The best order of 6 unequal inverse-square repellers in a linear harmonic trap

6 classical particles move on the x axis: 3 of kind A (charge q = 1, trap energy 0.5x² − 0.5x), 1 of kind B (charge q = 1, trap energy 0.5x² − 0.2x) and 2 of kind C (charge q = 2, trap energy x² + 0.2x). A pair at distance r adds qq′/r². Find the order in the ground state, and enclose its energy E₀.

Bounds, including the cost of other orders, are rounded outwards (lower ones down, upper ones up), and the closest rival's energy down and its slack up. Percentages come from the printed bounds.

In a fixed order each pair energy is convex in x′ − x, so it lies above its tangent at trial positions, a constant force 2qq′/r³. The particles then decouple. With G the net force on one from the others and the linear term, minimizing kx²/2 − Gx, where k = q, gives E ≥ E_trial − Σ (kx − G)²/(2k) for that whole order. Take CCBAAA at −2.02, −0.68, 0.35, 1.2, 2.08, 3.07. For each later particle, a row gives the distance, the pair energy and the force on that particle.
C₁ | 1.34, 2.227668, 3.325 | 2.37, 0.356068, 0.3 | 3.22, 0.192894, 0.12 | 4.1, 0.118977, 0.058 | 5.09, 0.077196, 0.03
C₂ | 1.03, 1.885192, 3.661 | 1.88, 0.565867, 0.602 | 2.76, 0.26255, 0.19 | 3.75, 0.142222, 0.076
B₃ | 0.85, 1.384083, 3.257 | 1.73, 0.334124, 0.386 | 2.72, 0.135164, 0.099
A₄ | 0.88, 1.291322, 2.935 | 1.87, 0.285968, 0.306
A₅ | 0.99, 1.020304, 2.061
particle | G | kx | slack
C₁ | −4.033 | −4.04 | 1.23×10⁻⁵
C₂ | −1.404 | −1.36 | 0.000484
B₃ | 0.419 | 0.35 | 0.00238
A₄ | 1.238 | 1.2 | 0.000722
A₅ | 2.008 | 2.08 | 0.00259
A₆ | 3.072 | 3.07 | 2.00×10⁻⁶
The rows' pair energies sum to 2.972803 + 2.855831 + 1.853371 + 1.57729 + 1.020304, and the trap adds 8.414700. The minimum for CCBAAA is therefore in [18.6881, 18.6943].

trial for CCBAAA | lower | upper | gap/E₀
equal spacing 1 from −1.8, matched to the equilibrium | 3 | 20 | 91%
equilibrium rounded to 0.1 | 17.1 | 18.8 | 9.1%
equilibrium rounded to 0.01 | 18.6881 | 18.6943 | 0.033%
equilibrium rounded to 0.001 | 18.69370 | 18.69403 | 0.0018%

The closest rival, BCCAAA, taken at −2.43, −1.22, 0.04, 1.1, 1.99, 3, has the unbalanced forces 0.026, 0.004, −0.067, −0.004, 0.089, −0.047, so it can't go below its energy less its slack, 18.843 − 0.007 = 18.836. Certifying all 60 orders at their equilibria, in interval arithmetic, took 0.1 s. The table has the lowest 14 and the highest two.
rank | order | spacings | E, at least
1 | CCBAAA | 1.34, 1.03, 0.85, 0.87, 0.99 | 18.69401
2 | BCCAAA | 1.21, 1.26, 1.06, 0.89, 1.00 | 18.842
3 | CCABAA | 1.34, 1.04, 0.83, 0.88, 0.99 | 18.945
4 | CBCAAA | 1.11, 1.03, 1.05, 0.89, 1.00 | 18.952
5 | CCAABA | 1.34, 1.04, 0.83, 0.85, 1.00 | 19.205
6 | CCAAAB | 1.34, 1.04, 0.83, 0.86, 0.96 | 19.498
7 | CACBAA | 1.12, 1.01, 1.03, 0.89, 1.00 | 19.569
8 | BCACAA | 1.20, 1.05, 0.99, 1.11, 1.02 | 19.71
9 | CACABA | 1.12, 1.01, 1.03, 0.87, 1.01 | 19.83
10 | CBACAA | 1.10, 0.84, 0.98, 1.10, 1.02 | 19.88
11 | ACCBAA | 1.17, 1.24, 1.04, 0.90, 1.01 | 19.88
12 | CACAAB | 1.12, 1.01, 1.04, 0.87, 0.97 | 20.12
13 | CABCAA | 1.11, 0.82, 0.98, 1.10, 1.02 | 20.13
14 | ACCABA | 1.17, 1.24, 1.05, 0.87, 1.01 | 20.15
59 | AABACC | 0.94, 0.81, 0.78, 0.94, 1.27 | 25.31
60 | AAABCC | 0.94, 0.82, 0.77, 0.94, 1.27 | 25.55
The first equilibrium's energy is at most 18.69402. So 18.69401 ≤ E₀ ≤ 18.69402, and the ground state is CCBAAA. Any other order costs at least 0.14 more, about 0.75% of E₀.